Ground state of a quantum graph with one independent loop and seven Dirichlet ends

The wires are AB, BC, BD, CE, EF, EG, EH, GI, GL, HJ, IL, JK, CO, HO, IO, JO, KO, KO, LO of length 1. On each, the Hamiltonian is −d²/dx². At an end marked O, ψ = 0. At the vertices A to L, ψ is continuous and its outgoing slopes add up to zero. Bound the lowest level λ₁.

Bounds are rounded outwards (lower ones down, upper ones up), and the tabulated energies are rounded up. Gaps come from the printed bounds.

The total length is 19, and cutting AB, BC, BD or EF would isolate a part from O, so rearrangement onto an interval with one free end gives λ₁ ≥ π²/1444 ≥ 0.00683.

The torsion function w solves −w″ = 1. Its vertex values, named after the vertices, obey Σ(own − neighbour's)/ℓ = Σℓ/2, summed over a vertex's wires, of lengths ℓ:

2A − 2B = 1
−2A + 6B − 2C − 2D = 3
−2B + 6C − 2E = 3
−2B + 2D = 1
−C + 4E − F − G − H = 2
−2E + 2F = 1
−2E + 6G − 2I − 2L = 3
−2E + 6H − 2J = 3
−2G + 6I − 2L = 3
−2H + 6J − 2K = 3
−2J + 6K = 3
−2G − 2I + 6L = 3

So (A, B, C, D, E, F, G, H, I, J, K, L) = (242, 225, 140, 242, 144, 161, 123, 84, 87, 57, 36, 87)/34.

wire | ℓ | w, with x from the first end | maximum | ∫w | ∫w²
AB | 1 | 121/17 − x²/2 | 121/17 at A | 6.9510 | 48.338
BC | 1 | 225/34 − 2x − x²/2 | 225/34 at B | 5.4510 | 30.235
BD | 1 | 225/34 + x − x²/2 | 121/17 at D | 6.9510 | 48.338
CE | 1 | 70/17 + 21x/34 − x²/2 | 4.308 at x = 21/34 | 4.2598 | 18.148
EF | 1 | 72/17 + x − x²/2 | 161/34 at F | 4.5686 | 20.895
EG | 1 | 72/17 − 2x/17 − x²/2 | 72/17 at E | 4.0098 | 16.112
EH | 1 | 72/17 − 43x/34 − x²/2 | 72/17 at E | 3.4363 | 12.069
GI | 1 | 123/34 − 19x/34 − x²/2 | 123/34 at G | 3.1716 | 10.154
GL | 1 | 123/34 − 19x/34 − x²/2 | 123/34 at G | 3.1716 | 10.154
HJ | 1 | 42/17 − 5x/17 − x²/2 | 42/17 at H | 2.1569 | 4.706
IL | 1 | 87/34 + x/2 − x²/2 | 2.684 at x = 1/2 | 2.6422 | 6.982
JK | 1 | 57/34 − 2x/17 − x²/2 | 57/34 at J | 1.4510 | 2.139
CO | 1 | 70/17 − 123x/34 − x²/2 | 70/17 at C | 2.1422 | 6.003
HO | 1 | 42/17 − 67x/34 − x²/2 | 42/17 at H | 1.3186 | 2.249
IO | 1 | 87/34 − 35x/17 − x²/2 | 87/34 at I | 1.3627 | 2.404
JO | 1 | 57/34 − 20x/17 − x²/2 | 57/34 at J | 0.9216 | 1.085
KO | 1 | 18/17 − 19x/34 − x²/2 | 18/17 at K | 0.6127 | 0.470
KO | 1 | 18/17 − 19x/34 − x²/2 | 18/17 at K | 0.6127 | 0.470
LO | 1 | 87/34 − 35x/17 − x²/2 | 87/34 at L | 1.3627 | 2.404

For a positive function, the least value of −w″/w is a lower bound (Barta), so λ₁ ≥ 1/max w ≥ 0.1404. As a trial state, w gives λ₁ ≤ ∫w/∫w² ≈ 56.55/243.4, at most 0.2324.

A bound on λ₂ comes from the trace of the Green function. Between vertices it is the inverse R of the conductance matrix, and 544R has the lower triangle

A: 1444
B: 900 900
C: 356 356 356
D: 900 900 356 1444
E: 168 168 168 168 336
F: 168 168 168 168 336 880
G: 84 84 84 84 168 168 356
H: 64 64 64 64 128 128 64 256
I: 42 42 42 42 84 84 178 32 293
J: 24 24 24 24 48 48 24 96 12 240
K: 8 8 8 8 16 16 8 32 4 80 208
L: 42 42 42 42 84 84 178 32 157 12 4 293

Setting ψ = 0 at all vertices lowers no level, and reduces Σ1/λₙ by T = Σℓ(Rᵤᵤ + Rᵤᵥ + Rᵥᵥ)/3 = (3244 + 1612 + 3244 + 860 + 1552 + 860 + 720 + 827 + 827 + 592 + 743 + 528 + 356 + 256 + 293 + 240 + 208 + 208 + 293)/1632 = 5821/544. It leaves the lowest levels π² and π². So 1/λ₁ ≤ T + 1/π², or λ₁ ≥ 0.09257, and 1/λ₂ ≤ T + 2/π² − 1/0.2324, or λ₂ ≥ 0.151. That fails to clear 0.2324.

Grounding one more vertex (ψ = 0 there) gives a lowest level of at most λ₂. The new torsion function peaks at 3.907 for A, 7/2 for B, 3 for C, 3.907 for D, 5 for E, 6.214 for F, 6.264 for G, 13/2 for H, 6.751 for I, 139/20 for J, 92/13 for K and 6.751 for L. With C grounded it has A = 3, B = 5/2, D = 3, E = 204/89, F = 497/178, G = 471/178, H = 154/89, I = 369/178, J = 249/178, K = 86/89, L = 369/178 and peaks at A and at D, so Barta gives λ₂ ≥ 0.333.

With more digits, the energy of w is 56.554/243.36 ≈ 0.23239, and its variance is 19/243.36 − 0.23239² ≈ 0.02407. Temple's bound is 0.23239 − 0.02407/(0.333 − 0.23239), which leaves nothing. Each further step solves −v″ = w and replaces w by v. The table gives its energy and variance, and Temple's bound both with λ₂ ≥ 0.333 and with λ₂ ≥ 0.452, which an exact count of levels proves.

step | upper | variance | lower, with 0.333 | with 0.452 | smaller gap/upper | time so far
1 | 0.2324 | 0.02407 | no bound | 0.1227 | 47% | <1 ms
2 | 0.20174 | 0.00167 | 0.1890 | 0.1950 | 3.3% | 3 ms
3 | 0.1969 | 0.00029 | 0.1947 | 0.1957 | 0.61% | 5 ms
4 | 0.195963 | 5.3×10⁻⁵ | 0.19557 | 0.19575 | 0.11% | 8 ms

With the bound on λ₂ at 2.31 times the last energy, this converges slowly. On a wire of length ℓ, a solution of energy k² is fixed by its end values, which allows an exact count. The number of levels below k² is Σ⌊kℓ/π⌋ plus the number of negative Gaussian pivots of the vertex matrix with diagonal Σ cot kℓ and off-diagonals −1/sin kℓ.

Here every kℓ is below π, so only the pivots count.

k | pivots, A to L | count
0.4424 | 2.11, 3.75, 4.88, 0.221, 5.12, 1.05, 4.18, 3.08, 4.56, 4.38, 5.09, 0.017 | 0
0.4425 | 2.11, 3.75, 4.88, 0.220, 5.12, 1.04, 4.18, 3.07, 4.55, 4.37, 5.08, −0.023 | 1

The count alone gives 0.195717 ≤ λ₁ ≤ 0.195807. The iteration's best lower bound is sharper, so in all 0.19575 ≤ λ₁ ≤ 0.195807.